The monomer–dimer gas on the prismatic pentagonal lattice with two types of bond

The infinite prismatic pentagonal lattice has sites A, B and C in each cell (r₁,r₂). With a bare letter meaning cell 0, the bonds of type 1 are the translates of A–B, A–B(−1,0) and C–C(1,0); those of type 2 are the translates of A–C(0,−1) and B–C. Dimers cover bonds, no two sharing a site, with activity 3z on type 1 and z on type 2, where z = 1/4. Bound the pressure p = lim (ln Z)/N per site.

Bounds are rounded outwards (lower ones down, upper ones up). Gaps and percentages come from the printed numbers.

By Heilmann–Lieb the matching polynomial's roots are real, with squares x ≤ 4×7 = 28, as a path continues along bonds of total weight at most 7. So p is the mean of g(x) = ½ ln(1 + (1/4)x), whose derivatives alternate in sign. By Godsil, ⟨xᵏ⟩ counts closed walks of length 2k on the tree of self-avoiding paths, each outward step weighted by its activity over z.

From A or B, the paths of 1, 2, … steps weigh 7, 31, 150, 744, 3516, and the closed walks of 2, 4, … steps 7, 7² + 2×3×4 + 7 = 80, 7³ + 2×7×31 + 2×3×4² + 7² + 150 = 1072, then 15704 and 244036.
From C, the paths of 1, 2, … steps weigh 8, 42, 210, 1002, 4590, and the closed walks of 2, 4, … steps 8, 8² + 2×3×5 + 2×6 = 106, 8³ + 2×8×42 + 2×3×5² + 2×6² + 210 = 1616, then 26290 and 443720.
With two rings of 5 bonds per cell, of total weight 54, the mean first departs from that on the tree of all non-reversing paths at k = 5: 932332/3 − 10×54/3 = 931792/3.

For k = 0, 1, …, the moments mₖ = ⟨xᵏ⟩ begin 1, 22/3, 266/3, 3760/3, 57698/3, 931792/3, 15576608/3, 266877136/3. The means of (28 − x)xᵏ begin 62/3, 350/3, 3688/3, 47582/3, 683752/3, 10513568/3.

A Gauss, Radau or Lobatto rule replaces the spectrum by a few weighted nodes with the same moments up to order K, fixing none, one or both ends of x's range as nodes. The others are the roots of a polynomial that is orthogonal under the weight which vanishes at those ends. The rule integrates a Hermite interpolant of g, whose remainder has one sign, so rules with a node at 0 give lower bounds and the others upper bounds.
K = 1: Lobatto gives (31/42) g(0) + (11/42) g(28), so p ≥ 0.272.
   Gauss gives g(22/3), so p ≤ 0.521.
K = 2: Radau gives (157/399) g(0) + (242/399) g(133/11), so p ≥ 0.422.
   Radau gives 0.9245 g(175/31) + (157/2079) g(28) ≈ 0.407 + 0.079, so p ≤ 0.486.
K = 3: Lobatto gives 0.3427 g(0) + 0.6340 g(1844/175) + 0.02330 g(28) ≈ 0 + 0.409 + 0.024, so p ≥ 0.433.
   Gauss, from the roots of 157x² − 2714x + 5982, gives 0.6083 g(2.593) + 0.3917 g(14.69) ≈ 0.152 + 0.302, so p ≤ 0.454.
K = 4: Radau, from the roots of 997x² − 22433x + 100839, gives 0.24525 g(0) + 0.49218 g(6.2079) + 0.26257 g(16.293) ≈ 0 + 0.23055 + 0.21320, so p ≥ 0.4437.
   Radau, from the roots of 26539x² − 414821x + 763089, gives 0.55189 g(2.1298) + 0.44066 g(13.501) + 0.007453 g(28) ≈ 0.11779 + 0.32520 + 0.00775, so p ≤ 0.4508.
K = 5: Lobatto, from the roots of 254363x² − 5319232x + 21469221, gives 0.2259 g(0) + 0.46605217 g(5.4636141) + 0.3057293 g(15.44836) + 0.0022853 g(28) ≈ 0 + 0.2006727 + 0.2417506 + 0.0023761, so p ≥ 0.4447.
   Gauss, from the roots of 24731x³ − 677294x² + 4590167x − 4604010, gives 0.4093 g(1.209) + 0.40257 g(8.9218) + 0.18816 g(17.255) ≈ 0.05405 + 0.23603 + 0.15714, so p ≤ 0.4473.

Gaps are relative to the last row's midpoint, p ≈ 0.446, and some odd K are skipped.
K | p ≥ | p ≤ | gap/p
6 | 0.44601 | 0.44688 | 0.20%
7 | 0.44613 | 0.44646 | 0.074%
8 | 0.44629 | 0.44641 | 0.027%
10 | 0.446331 | 0.446349 | 0.0040%
12 | 0.4463371 | 0.4463397 | 0.00058%
These rules and 12 exact moments took 0.1 s. The Mayer series begins 11/12 − 133/96 + 235/72 − 28849/3072 ≈ −6.596, with growing terms. At K = 8, knowing only x ≤ 56 gives p ≤ 0.44644, and having no ceiling p ≤ 0.44646, which multiply the gap by 1.3 and 1.4.

The covered share of the sites is ρ = ⟨zx/(1 + zx)⟩. Its derivatives in x alternate too, and the rules without the top node are Padé approximants. These are the first few.
ρ ≤ 22z/(3 + 22z) ≤ 0.6471
ρ ≥ 242z/(33 + 399z) ≥ 0.4557
ρ ≤ (3454z + 17946z²)/(471 + 8142z + 17946z²) ≤ 0.5472
ρ ≥ (21934z + 228324z²)/(2991 + 67299z + 302517z²) ≥ 0.5101
ρ ≤ (544082z + 8322022z² + 13812030z³)/(74193 + 2031882z + 13770501z² + 13812030z³) ≤ 0.5258
K = 12 gives 0.521184 ≤ ρ ≤ 0.521211. The Bethe approximation, which ignores rings, gives p ≈ 0.446398, and that lies 0.013% of p above the upper bound.